Inner projections for two electrons in a one-dimensional trap, with truncated Coulomb repulsion

Two electrons in ℝ have H = ½(p₁² + p₂² + r₁² + r₂²) + V in oscillator units, with V = 2/(2 + r) at distance r. E is the lowest level with odd relative parity (a triplet) and an unexcited centre of mass.

Bounds are rounded outwards (lower ones down, upper ones up). Gaps come from the printed numbers.

Write the state as f(r) times the free r exp(−r²/4). On f, H = 2 + K + V, and means ⟨…⟩ have the weight r² exp(−r²/2). Here Krᵏ = k rᵏ − k(k + 1) rᵏ⁻², so Kr² = −6 + 2r² and Kr³ = −12r + 3r³. Its levels are 0, 2, 4, … ⟨Krᵏ⟩ = 0 and ⟨r⟩ = μ = 2√(2/π) ≈ 1.595769 give ⟨r²⟩ = 3, ⟨r³⟩ = 4μ, ⟨r⁴⟩ = 15, ⟨r⁵⟩ = 24μ, ⟨r⁶⟩ = 105 and ⟨r⁷⟩ = 192μ.

Schwarz's inequality gives V ≥ |g⟩⟨g|/⟨g²/V⟩ for any g. Choosing g = (K − ε)f makes this weaker repulsion solvable: it lifts as many of K's levels above ε as the quadratic form G = ⟨fg⟩ + ⟨g²/V⟩ has negative directions. Try f = 1, with Kf = 0 and 1/V = (2 + r)/2:
⟨(2 + r)f²⟩ = ⟨2 + r⟩ = 2 + μ.
So G ≈ 1.7979ε² − ε, negative from 0 to 0.556. Hence E − 2 ≥ 0.556.

At ε = 0.57, one level must be lifted:
f = 1 + 0.039r² − 0.0055r³
g = −0.804 + 0.066r + 0.05577r² − 0.013365r³
⟨fg⟩ ≈ ⟨−0.804 + 0.066r + 0.024414r² − 0.006369r³ + 0.00181203r⁴ − 0.00082797r⁵ + 0.0000735075r⁶⟩ ≈ −0.662902
⟨g²/V⟩ ≈ ⟨0.646416 + 0.21708r − 0.1383862r² − 0.01380852r³ + 0.01577239r⁴ − 0.0008176757r⁵ − 0.0005667428r⁶ + 0.00008931161r⁷⟩ ≈ 0.662652.
G ≈ −0.000250 < 0, so E − 2 ≥ 0.57. Bazley's projection on 1, 2, 4, 8 and 16 of K's eigenfunctions gives 0.556, 0.5677, 0.57013, 0.57059 and 0.570682.

Building f from the first n of 1, r², r³, …, with Rayleigh–Ritz in the same, encloses E − 2. Gaps are relative to V's shift of this level, about 0.571.
n | lower | upper | gap | time
2 | 0.5677 | 0.5712 | 0.61% | 9 ms
3 | 0.57021 | 0.57074 | 0.093% | 10 ms
4 | 0.570622 | 0.570706 | 0.015% | 10 ms
6 | 0.5706992 | 0.5707013 | 0.00037% | 20 ms
8 | 0.570701188 | 0.570701239 | 8.9×10⁻⁶% | 30 ms
So 2.570701188 ≤ E ≤ 2.570701239.